Ground-state bootstrap of two coupled Kerr oscillators with three-photon driving

Bosonic modes a and b have, with no cut-off on the number of quanta,
  H = a†²a² − 4a†a − 0.5(a†³ + a³) + b†²b² − 4b†b − 0.5(a†b† + ab).
Bound its lowest eigenvalue E₀ on both sides.

Bounds, including derived ones, are rounded outwards (lower ones down, upper ones up). Widths and growth factors come from the printed numbers.

H conserves a†a − b†b modulo 3. Means are taken in a ground state, averaged over all phase rotations that fix H and complex conjugation, so they are real. The equations of motion are
  [a, H] = 2a†a² − 1.5a†² − 4a − 0.5b†
  [b, H] = 2b†b² − 0.5a† − 4b
Stationarity, ⟨[O, H]⟩ = 0, gives
  O = ab: 2⟨a†a²b⟩ + 2⟨b†ab²⟩ − 1.5⟨b†a²⟩ − 0.5⟨a†a⟩ − 8⟨ab⟩ − 0.5⟨b†b⟩ − 0.5 = 0
  O = a³: 6⟨a†a⁴⟩ − 4.5⟨a†²a²⟩ − 6⟨a³⟩ − 1.5⟨b†a²⟩ − 9⟨a†a⟩ − 3 = 0
No operator lowers the ground energy, so ⟨O†[H, O]⟩ ≥ 0:
  O = a: −2⟨a†²a²⟩ + 1.5⟨a³⟩ + 4⟨a†a⟩ + 0.5⟨ab⟩ ≥ 0
  O = a†: 2⟨a†²a²⟩ − 1.5⟨a³⟩ − 0.5⟨ab⟩ − 4 ≥ 0
  O = b: −2⟨b†²b²⟩ + 0.5⟨ab⟩ + 4⟨b†b⟩ ≥ 0
  O = b†: 2⟨b†²b²⟩ − 0.5⟨ab⟩ − 4 ≥ 0
  O = a†a: 4.5⟨a³⟩ + 0.5⟨ab⟩ ≥ 0
  O = a†b: 2⟨a†²b†a²b⟩ − 2⟨a†b†²ab²⟩ − 1.5⟨b†a³b⟩ + 0.5⟨a†a²b⟩ + 4⟨a†b†ab⟩ − 0.5⟨b†ab²⟩ − 2⟨b†²b²⟩ + ⟨ab⟩ ≥ 0

For a short certificate, H equals −20.4 + Σ v†Gv, where the positive pivots of G's Gaussian elimination show that it is a sum of squares:
  v = (ab, b†b, a†a, a†b†, 1), G = [0.054, 0.093, 0.096, 0, −0.81; 0.093, 1, −0.0455, −0.093, −2.545; 0.096, −0.0455, 0.62, −0.034, −2.6635; 0, −0.093, −0.034, 0.021, 0.341; −0.81, −2.545, −2.6635, 0.341, 19.709], pivots ≈ 0.054, 0.84, 0.40, 0.0024, 0.20
    v†Gv = 0.62a†²a² + 0.062(a†²b†a + a†a²b) − 0.016a†b†ab + b†²b² − 4.686a†a − 0.596(a†b† + ab) − 4.069b†b + 19.73
  v = (a², b†a, b, a†), G = [0.38, −0.062, −0.083, −0.5; −0.062, 0.016, 0, 0.083; −0.083, 0, 0.069, 0.096; −0.5, 0.083, 0.096, 0.67], pivots ≈ 0.38, 0.0059, 0.020, 0.0067
    v†Gv = 0.38a†²a² − 0.062(a†²b†a + a†a²b) + 0.016a†b†ab − 0.5(a†³ + a³) + 0.686a†a + 0.096(a†b† + ab) + 0.069b†b + 0.67
So E₀ ≥ −20.4.

By themselves, squares O†O with O above degree 2 add nothing, since their leading terms can't cancel. They count in the rows that impose both ⟨O†O⟩ ≥ 0 and ⟨O†[H, O]⟩ ≥ 0. The table has the least and greatest ⟨H⟩ that the constraints allow, for all O up to a degree, from exactly checked semidefinite duals. The width between them is relative to 1.95, the best upper bound's gain over the best coherent state, whose energy is about −15.059.

constraints | free moments | lower | upper | width | seconds
squares only | 13 | −19.78 | none | — | 0.02
both, degree 2 | 21 | −19.78 | −5.45 | 7.3 | 0.05
both, degree 3 | 52 | −17.44 | −11.74 | 2.9 | 0.2
both, degree 4 | 93 | −17.040 | −15.90 | 0.58 | 2
both, degree 5 | 145 | −17.0128 | −16.89 | 0.063 | 11
both, degree 6 | 228 | −17.01165416 | −16.993 | 0.0096 | 110

A trial state with 30 oscillator states a mode gives E₀ ≤ −17.01165415. With constraints left out at degree 4, each bound's distance from the opposite end of the best interval, [−17.01165416, −17.01165415], grows by the factor in brackets:

restriction | lower | upper
O above degree 2 only annihilates | −18.82 (×64) | −5.47 (×10)
O above degree 2 has at most one creation operator | −17.87 (×30) | −9.04 (×7.2)
no O above degree 2 mixes modes | −17.20 (×6.6) | −12.91 (×3.7)
⟨O†[H, O]⟩ ≥ 0 only to degree 3, stationarity kept | −17.077 (×2.3) | −14.34 (×2.4)
⟨O†O⟩ only to degree 3 | −17.27 (×9.1) | −14.40 (×2.3)

With ⟨H⟩ at most the trial state's energy, the constraints bound other means, beside uncertified values.

mean of | certified at degree 4 | an optimum with squares only
a†a | [3.52, 3.71] | 4.18
b†b | [2.62, 2.81] | 2.71
a†²a² | [11.48, 12.46] | 13.69
a†b† + ab | [5.32, 5.57] | 5.26
a†b†ab | [9.85, 10.23] | 11.65

The best coherent state, rounded to a = 1.9 and b = 1.5, gives E₀ ≤ −15.054. On the Fock states |2, 2⟩, |3, 3⟩, |4, 4⟩, |5, 2⟩, |6, 3⟩,
  H = [−12, −1.5, 0, −√15, 0; −1.5, −12, −2, 0, −√30; 0, −2, −8, 0, 0; −√15, 0, 0, −6, −1.5√2; 0, −√30, 0, −1.5√2, 0],
and the vector (0.78, 1, 0.25, 0.39, 0.4) gives E₀ ≤ −15.8. The ratio ⟨a†²a²⟩/⟨a†a⟩² is in [0.83, 1.01], which doesn't decide between bunching and antibunching.